Freezing one spin at a time: a lower bound for a nine-site piece of the square lattice in the attractive Hubbard model

The sites, with one orbital each, lie on a square grid:

 1   2   3
     4   5   6   7
             8   9

The 10 nearest-neighbour bonds are 1–2–3, 4–5–6–7, 8–9, 2–4, 3–5, 6–8 and 7–9. The Hamiltonian is H = −t Σ hᵢⱼ + U Σ nᵢ↑nᵢ↓, where hᵢⱼ = Σσ (c†ᵢσ cⱼσ + h.c.) hops along a bond. Here t = 1 and U = −4, so energies are in units of t.

We bound E₀, the lowest energy of this finite lattice model with eight electrons, from below using only 9×9 matrices.

Bounds are rounded outwards (lower ones down, upper ones up), unless marked “about”. Gaps and percentages come from the printed numbers.

The one-electron levels are ±2.384, ±1.908, ±0.823 and 0 (three times), so eight free electrons leave an open shell, with two in the three orbitals at 0. Minimizing the one-body part and the interaction separately gives about −26.23. From above, the best determinant found gives −20.386 and a Lanczos vector of spin 0 over 15,876 determinants gives E₀ ≤ −21.056, a correlation energy of 0.670.

Every multiplet has a state with four electrons of each spin. Write H = H↑ + H↓, where H↑ has the up spins' one-body terms and half of the interaction. The down electrons don't move in H↑ (a Falicov–Kimball model), so its minimum is found by freezing them on four sites, lowering those by 2, and filling the lowest four levels. H↓ has the same minimum. There are 126 patterns, in 66 symmetry classes, and all were bounded in interval arithmetic in <0.01 s. These are the lowest eight and the highest two. A bond is cut if just one of its ends holds a frozen electron.

frozen on | equivalent patterns | bonds cut | moving electrons there | energy ≥
{2, 5, 7, 8} | 1 | 10 | 3.31 | −11.0343
{2, 5, 6, 9} | 1 | 9 | 3.31 | −10.8692
{1, 5, 7, 8} | 1 | 8 | 3.24 | −10.7804
{3, 4, 6, 9} | 1 | 9 | 3.35 | −10.7797
{1, 3, 6, 9} | 2 | 8 | 3.25 | −10.7518
{1, 5, 6, 9} | 1 | 7 | 3.17 | −10.7181
{2, 3, 6, 9} | 2 | 8 | 3.27 | −10.7055
{1, 2, 6, 9} | 1 | 7 | 3.15 | −10.6630
{1, 2, 3, 7} | 4 | 4 | not unique | −9.9195
{3, 5, 6, 7} | 4 | 4 | not unique | −9.8866

With {2, 5, 7, 8} frozen, the filled levels are −3.585, −3.155, −2.295 and −2, and the next is 0.000. No pattern cuts more than its 10 bonds. Before rounding, the filled levels add up to the table's first energy, so E₀ ≥ 2×(−11.0343) = −22.0686. That closes 80% of the distance from −26.23 to the upper bound and leaves 151% of the correlation energy.

Nothing yet makes the frozen and the moving electrons share one density, as the two spins do at Sᶻ = 0 in any multiplet. Adding Σ wᵢ(nᵢ↑ − nᵢ↓) to H↑ and subtracting it from H↓ leaves H unchanged, and keeps the halves mirror images. A moving electron now pays wᵢ and a frozen one −wᵢ. The table gives mean densities per spin and site for the pattern above, each rounded on its own, and tuned values of w, with w₁ = 0.

equivalent sites | frozen | moving | trial state | w
1 | 0 | 0.11 | 0.33 | 0
2 | 1 | 0.78 | 0.60 | −0.29
3, 4 | 0 | 0.12 | 0.23 | −0.09
5 | 1 | 0.80 | 0.61 | −0.4
6 | 0 | 0.19 | 0.41 | −0.37
7, 8 | 1 | 0.87 | 0.59 | −0.57
9 | 0 | 0.15 | 0.42 | −0.41

lowest patterns now | bonds cut | filled levels' sum ≥ | Σw over the pattern | energy ≥
{1, 3, 6, 9} | 8 | −11.7688 | −0.87 | −10.8988
{2, 5, 7, 8} | 10 | −12.7285 | −1.83 | −10.8985
{3, 4, 6, 9} | 9 | −11.8576 | −0.96 | −10.8976
{2, 5, 6, 9} | 9 | −12.2900 | −1.47 | −10.8200
{1, 3, 4, 6} | 8 | −11.3592 | −0.55 | −10.8092
{2, 3, 6, 9} | 8 | −11.9008 | −1.16 | −10.7408

So E₀ ≥ 2×(−10.8988) = −21.7976, and the gap shrinks by 27%, to 111% of the correlation energy. For other U and electron numbers N the same steps give:

U | N | a lowest pattern at w = 0 | bonds cut | E₀ ≥ | with tuned w | E₀ ≤ (determinant)
0.5 | 8 | {3, 4, 7, 8} | 8 | −9.711 | −9.612 | −9.454
2 | 8 | {1, 3, 4, 9} | 7 | −8.398 | −8.096 | −7.257
4 | 8 | {1, 3, 4, 9} | 7 | −7.236 | −6.800 | −5.238
8 | 8 | {1, 3, 4, 9} | 7 | −5.934 | −5.441 | −3.491
16 | 8 | {1, 7, 8, 9} | 3 | −4.929 | −4.661 | −2.760
−4 | 2 | {5} | 3 | −6.413 | −6.205 | −5.615
−4 | 4 | {2, 6} | 6 | −12.534 | −12.115 | −11.095
−4 | 6 | {2, 5, 9} | 8 | −17.561 | −17.146 | −15.820
−4 | 10 | {1, 3, 4, 6, 9} | 10 | −26.069 | −25.798 | −24.386
−4 | 12 | {1, 3, 4, 6, 7, 8} | 8 | −29.561 | −29.146 | −27.820
−4 | 14 | {1, 3, 4, 5, 7, 8, 9} | 6 | −32.534 | −32.115 | −31.095